Ground-state energy in 5 dimensions of matter with the Gaussian core exp(−5r²)

Identical classical particles lie in 5 dimensions at mean density 1, with the pair energy v(r) = exp(−5r²). Bound e₀, the infimum of the energy per particle e over all periodic configurations, with any cell and any number of particles in it.

Bounds are rounded outwards (lower ones down, upper ones up). Gaps come from the printed bounds, and shares of the slack are rounded so that they add up.

Write v = s + w with s ≥ 0 and ŵ ≥ 0. This Gaussian has v̂(0) = (π/5)^(5/2) = 0.3129, less than v(0) = 1, so take s = v and w = 0. Poisson summation gives
e = b + ½ Σ n s(r) + ½ Σ m ŵ(k),
where n is the mean number of partners at distance r, m ≥ 0 is the Bragg intensity at |k| > 0 (1 for each reciprocal vector of a lattice), and transforms use exp(−2πik·x). Both sums are nonnegative, as in Onsager's argument, so e₀ ≥ b = [ŵ(0) − w(0)]/2 = 0.

The lowest six of 8 crystals, with the nonzero sum taken over all shells and its tail bounded:
crystal | first two r (n) | ½ Σ n s | first two k (m) | e, at most
D₅ | 1.231 (40), 1.741 (90) | 0.01024 | 1.149 (10), 1.284 (32) | 0.01024
D₅* | 1.149 (10), 1.284 (32) | 0.01105 | 1.231 (40), 1.741 (90) | 0.01105
A₅⁺³ | 1.202 (30), 1.473 (30) | 0.011163 | 1.176 (20), 1.358 (30) | 0.01117
A₅⁺² | 1.176 (20), 1.358 (30) | 0.01141 | 1.202 (30), 1.473 (30) | 0.01141
A₅ | 1.182 (30), 1.672 (90) | 0.01388 | 1.092 (12), 1.381 (30) | 0.01388
D₅⁺ | 1.118 (16), 1.414 (40) | 0.01636 | 1.118 (16), 1.414 (40) | 0.01636

The sums can't both be small. For any radial Schwartz function g, Σ n g(r) − Σ m ĝ(k) = ĝ(0) − g(0), so g ≤ s and ĝ ≥ −ŵ give Cohn and Kumar's bound e₀ ≥ b + [ĝ(0) − g(0)]/2. One shell, the same in r and k, satisfies this identity for every cubic in x = πr² times e⁻ˣ if 8x² − 54x + 63 = 0 and n = m = eˣ/((4/5)x − 1). The larger root is x = 5.250, so r = 1.2927 and n = 59.552. A cubic can thus gain at most (59.552/2)(0.00023507 + 0), which rounds up to 0.00700. With x = πr² and y = πk², the transform takes x, x², x³ times e⁻ˣ to 2.5 − y, 8.75 − 7y + y², 39.375 − 47.25y + 13.5y² − y³ times e⁻ʸ. So
g = (0.0327 + 0.00457x + 0.00452x² − 0.000945x³) e⁻ˣ has
ĝ = (0.046465625 + 0.00844125y − 0.0082375y² + 0.000945y³) e⁻ʸ.
Interval arithmetic proves both inequalities for this pair, which gains 0.0068828125: e₀ ≥ 0.0068.

Optimized polynomials, verified in the same way. Gaps are relative to the upper bound. The shells (uncertified) are the first with a weight over 0.001 in the relaxed optimum, the cheapest n, m ≥ 0 that obey Poisson's formula to that degree. No configuration need have them.
degree | r (n) | k (m) | lower bound | gap | seconds
3 | 1.293 (59.6) | 1.293 (59.6) | 0.00699 | 32% | 0.05
7 | 1.265 (49.9), 1.967 (270) | 1.265 (49.9), 1.967 (270) | 0.00833 | 19% | 0.07
11 | 1.262 (48.9), 1.929 (217) | 1.262 (48.9), 1.929 (217) | 0.00848 | 17% | 0.09
19 | 1.261 (48.6), 1.915 (199) | 1.261 (48.6), 1.915 (199) | 0.00853 | 17% | 0.1
31 | 1.261 (48.6), 1.915 (198) | 1.261 (48.6), 1.915 (198) | 0.00853 | 17% | 0.2
So 0.00853 ≤ e₀ ≤ 0.01024.

On the D₅ crystal, the slack n (s − g)/2 or m (ŵ + ĝ)/2 of the last g is shared as 12.2% at r = 1.231, 22.0% at r = 1.741, 3.3% at r = 2.132, 30.1% at k = 1.149, 1.9% at k = 1.284, 26.9% at k = 1.625 and 3.6% farther out.

With the g of degree 31, Σ n (s − g) is at most twice the gap of 0.00171 in any configuration at least as good as the best crystal here. For r ≤ 1, s − g ≥ 0.0034, so a particle averages at most 1.1 partners there, where an ideal gas has 5.3.